Three charges, L = 1 with even parity: a moment bootstrap for the energy, and which identities to add

Particles 1, 2 and 3 move with masses 1, 1 and 4 and charges −1, −1 and 2, and their centre of mass is at rest. The distances of 1 and 2 from 3 are a and b, and from each other u. Throughout, ∇² stands for Σ∇ᵢ²/mᵢ and ∇f·∇g for Σ∇ᵢf·∇ᵢg/mᵢ, summed over the moving particles. E is the lowest level with orbital angular momentum 1 and even parity. In units with ħ = 1, in which the Coulomb energy of unit charges at unit distance is 1,
  H = −∇²/2 + V, with V = −2/a − 2/b + 1/u.
A large variational calculation gives E ≈ −0.565015 (computed), and the continuum for this symmetry starts at −0.4 (the symmetry rules out s orbitals). The task is to prove a lower bound without a basis set.

The configurations are |a − b| ≤ u ≤ a + b. The cosines of the triangle's angles at 1, 2 and 3 are c₁ = (a² + u² − b²)/(2au), c₂ = (b² + u² − a²)/(2bu) and c = (a² + b² − u²)/(2ab). The Cartesian coordinates x₁, y₁, x₂, y₂ are measured from 3. The lowest state with angular momentum 0 about the z axis is unique and has no nodes beyond those that its symmetry forces, so it is χ times a function of a, b and u that is symmetric in a and b, where χ = x₁y₂ − y₁x₂. As ∇²χ = 0, ∇²(χf) = χΔf, where Δf = ∇²f + 2∇χ·∇f/χ. Then
  |∇a|² = 5/4, |∇b|² = 5/4, |∇u|² = 2, ∇a·∇b = c/4, ∇a·∇u = c₁, ∇b·∇u = c₂, Δa = 5/a, Δb = 5/b, Δu = 8/u.

Let ψ be the lowest state, ⟨X⟩ the mean of X with weight |ψ|², and g = ∇ ln(ψ/χ). For any function f, ⟨f(H − E)⟩ = 0, which after integrating by parts reads
  ⟨f|g|²/2 + f(V − E) − Δf/4⟩ = 0.
For any vector field Y, integrating by parts gives
  ⟨Y·g + div Y/2⟩ = 0,
where div includes the weight |χ|², so that div(h∇v) = ∇h·∇v + hΔv. Here Y and ∇f must stay bounded near the charges, have no jumps, and grow at most like a power, so that no boundary term is left. The bootstrap keeps a few of these identities, forgets that they come from a wave function, and allows any probability distribution of the configuration and of g that satisfies them. The bound is the lowest energy of any allowed distribution. An identity that this distribution already satisfies can't improve it alone. One that it violates may not either, if other distributions tie with it. To prove a bound, add the identities with multipliers, so that f and Y become sums, and κ multiplies the virial theorem, ⟨|g|²/2 − V′/2⟩ = 0, where V′ is the derivative of V with respect to a dilation, which multiplies each term by its degree in length. Completing the square in g gives
  ⟨f(V − E) − κV′/2 − Δf/4 + div Y/2 − |Y|²/(2(f + κ))⟩ ≤ 0, provided that f ≥ 0 and f + κ ≥ 0.
So if the function in these brackets is nowhere negative with E₀ in place of E, then (E − E₀)⟨f⟩ ≥ 0, and E ≥ E₀. “Proved” means that this was verified rigorously for all configurations by Bernstein subdivision. Proved bounds are rounded down, and the gaps and their percentages come from the bounds and E as printed. Limits are for ε → 0⁺, and a vanishing probability can still add to a mean that is large there. The distributions are rounded, so they meet even the kept identities only to within about 3% of their terms.

Each round scans a list of 25 simple identities for single additions, taking each f with its matching Y. It also looks for groups, by adding all the identities up to some degree and, if they gain, dropping the least useful in turn. It sets aside additions that gain too little, are numerically doubtful, or would bring more than 8 new identities or 20 in all. Of the rest it keeps the one with the largest estimate of ln(old gap/new gap)/(n + 1), even if another has a better bound. Here n is the number of identities added, and the gap is to the computed E. Any other additions shown are picked afterwards, and only if their bounds are worse and don't nearly tie. The tests on the distributions also come afterwards, and play no part in the choice.

Start with (1) and (2):
  (1) f = 1: ⟨|g|²⟩/2 − 2⟨1/a⟩ − 2⟨1/b⟩ + ⟨1/u⟩ − E = 0.
  (2) Y = ∇a + ∇b: ⟨∇a·g⟩ + ⟨∇b·g⟩ + 5⟨1/a⟩/2 + 5⟨1/b⟩/2 = 0.
With f = 1 and Y = 0.8∇a + 0.8∇b, E ≥ −0.96 is proved, which leaves a gap of 0.39 to the computed E.
The allowed distribution with the lowest energy is about this one (computed), which no wave function has:
  probability 1 at a = 1/ε + 5, b = 5, u = 1/ε (particle 1 far away, in line on the same side of 3), with g = −0.8∇a − 0.8∇b
  probability 0.76ε at a = 5 + ε, b = ε, u = 5 (particle 2 at 3, in line on the same side of 3), with g = −0.8∇a − 0.8∇b

Round 1. Some of the candidate identities, tested on this distribution with E = −0.96:
  (3) f = u: ⟨u|g|²⟩/2 − 2⟨1/u⟩ + 1 − 2⟨u/a⟩ − 2⟨u/b⟩ − E⟨u⟩ = 0.
    Here the left side tends to +∞.
  (4) Y = u∇a + u∇b: ⟨u∇a·g⟩ + ⟨u∇b·g⟩ + ⟨c₁ + c₂⟩/2 + 5⟨u/a⟩/2 + 5⟨u/b⟩/2 = 0.
    Here the left side tends to −∞.
  (5) The virial theorem, from ⟨[H, G]⟩ = 0 for the generator G of dilations: ⟨|g|²⟩/2 − ⟨1/a⟩ − ⟨1/b⟩ + ⟨1/u⟩/2 = 0.
    Here the left side is 0.960 + 0 − 0.960 + 0 ≈ 0.000.
  (6) f = a + b: ⟨(a + b)|g|²⟩/2 − 5⟨1/a⟩/4 − 5⟨1/b⟩/4 − 4 − 2⟨a/b⟩ + ⟨a/u⟩ − 2⟨b/a⟩ + ⟨b/u⟩ − E⟨a + b⟩ = 0.
    Here the left side tends to +∞.
  (7) Y = a∇b + b∇a: ⟨b∇a·g⟩ + ⟨a∇b·g⟩ + 5⟨a/b⟩/2 + 5⟨b/a⟩/2 + ⟨c⟩/4 = 0.
    Here the left side tends to −∞.
  (8) Y = ∇u: ⟨∇u·g⟩ + 4⟨1/u⟩ = 0.
    Here the left side is 0 + 0 ≈ 0.00.
Adding identities to those kept so far would give (computed):
  (3) and (4): no gain (meaning under about 1% of what is left to gain)
  (5): no gain
  (6) and (7): E ≥ −0.61
  (8): no gain
Keep (6) and (7). With f = 1 + 0.142a + 0.142b and Y = (0.9 + 0.14b)∇a + (0.9 + 0.14a)∇b, E ≥ −0.61 is proved, which leaves a gap of 0.045.
The allowed distribution with the lowest energy is about this one (computed), which no wave function has:
  probability 0.56 at a = 2.76, b = 2.76, u = 4.1 (96° apart as seen from 3), with g = −0.721∇a − 0.721∇b
  probability 0.44 at a = 6.43, b = 1.57, u = 4.86 (in line on the same side of 3), with g = −0.524∇a − 0.843∇b
  probability 0.81ε² at a = 1/ε² + 1/ε, b = 1/ε, u = 1/ε² (both far away, in line on the same side of 3), with g = −0.986∇b

Round 2. Some of the candidate identities, tested on this distribution with E = −0.61:
  (9) f = a² + b²: ⟨(a² + b²)|g|²⟩/2 − 25/4 − 2⟨a²/b⟩ + ⟨a²/u⟩ − 2⟨a⟩ − 2⟨b²/a⟩ + ⟨b²/u⟩ − 2⟨b⟩ − E⟨a² + b²⟩ = 0.
    Here the left side tends to +∞.
  (10) Y = a²∇b + b²∇a: ⟨b²∇a·g⟩ + ⟨a²∇b·g⟩ + 5⟨a²/b⟩/2 + 5⟨b²/a⟩/2 + ⟨ac⟩/4 + ⟨bc⟩/4 = 0.
    Here the left side tends to −∞.
  (11) Y = a²∇a + b²∇b: ⟨a²∇a·g⟩ + ⟨b²∇b·g⟩ + 15⟨a⟩/4 + 15⟨b⟩/4 = 0.
    Here the left side tends to −∞.
  (3) as above.
    Here the left side is 3.51 − 0.45 + 1.00 − 2.33 − 4.39 + 3.20 ≈ 0.54.
  (4) as above.
    Here the left side is −4.08 − 5.56 + 0.42 + 2.91 + 5.48 ≈ −0.83.
  (12) Y = a∇a + b∇b: ⟨a∇a·g⟩ + ⟨b∇b·g⟩ + 25/4 = 0.
    Here the left side is −4.01 − 2.18 + 6.25 ≈ 0.06.
  (13) Y = u∇u: ⟨u∇u·g⟩ + 5 = 0.
    Here the left side is −0.98 + 5.00 ≈ 4.02.
  (8) as above.
    Here the left side is −0.459 + 0.908 ≈ 0.449.
  (5) as above.
    Here the left side is 0.676 − 0.271 − 0.483 + 0.114 ≈ 0.036.
Adding identities to those kept so far would give (computed):
  (9), (10) and (11): E ≥ −0.606
  (3), (4), (12) and (13): E ≥ −0.580
  (8): E ≥ −0.603
  (5): E ≥ −0.608
  (4): E ≥ −0.605
Keep (3), (4), (12) and (13). Leaving one of them out would give, for example (computed):
  (3), (4) and (12) alone: E ≥ −0.602
  (3), (4) and (13) alone: E ≥ −0.584
With f = 1 + 0.003a + 0.003b + 0.492u and Y = (0.82 − 0.1a + 0.1b + 0.3u)∇a + (0.82 + 0.1a − 0.1b + 0.3u)∇b + 0.056u∇u, E ≥ −0.5802 is proved, which leaves a gap of 0.015.
The allowed distribution with the lowest energy is about this one (computed), which no wave function has:
  probability 1 at a = 4.45, b = 2.04, u = 4.79 (87° apart as seen from 3), with g = −0.597∇a − 0.74∇b − 0.079∇u
  probability 0.31ε at a = 1.1/ε, b = 1.1/ε, u = 1/ε (both far away, 54° apart as seen from 3), with g = −0.602∇a − 0.602∇b − 0.11∇u
  probability 0.061ε² at a = 1/ε² + 0.5/ε, b = 0.5/ε, u = 1/ε² + 1/ε (both far away, in line on opposite sides of 3), with g = −0.404∇a − 0.808∇b − 0.11∇u
  probability 0.014ε at a = 1/ε + 7.5, b = 1/ε + 2.5, u = 10 (both far away, in the same direction from 3), with g = 0

Round 3. Some of the candidate identities, tested on this distribution with E = −0.5802:
  (5) as above.
    Here the left side is 0.642 − 0.225 − 0.490 + 0.104 ≈ 0.031.
  (14) Y = a∇u + b∇u: ⟨(a + b)∇u·g⟩ + ⟨c₁ + c₂⟩/2 + 4⟨a/u⟩ + 4⟨b/u⟩ = 0.
    Here the left side is −6.94 + 0.64 + 3.72 + 1.71 ≈ −0.87.
  (8) as above.
    Here the left side is −0.975 + 0.835 ≈ −0.140.
Adding identities to those kept so far would give (computed):
  (5): E ≥ −0.5783
  (14): E ≥ −0.5785
  (5) and (14): E ≥ −0.5766
  (8): E ≥ −0.5789
Keep (5) and (14). With f = 1 + 0.12a + 0.12b + 0.607u, Y = (1.174 − 0.08a + 0.22b + 0.37u)∇a + (1.174 + 0.22a − 0.08b + 0.37u)∇b + (−0.03a − 0.03b + 0.11u)∇u and κ = 0.6, E ≥ −0.5769 is proved, which leaves a gap of 0.012.
One more round was tried, but did not end in a better proved bound.

With 10 identities, the gap is 3.0% of the first one, and 7.2% of the binding energy.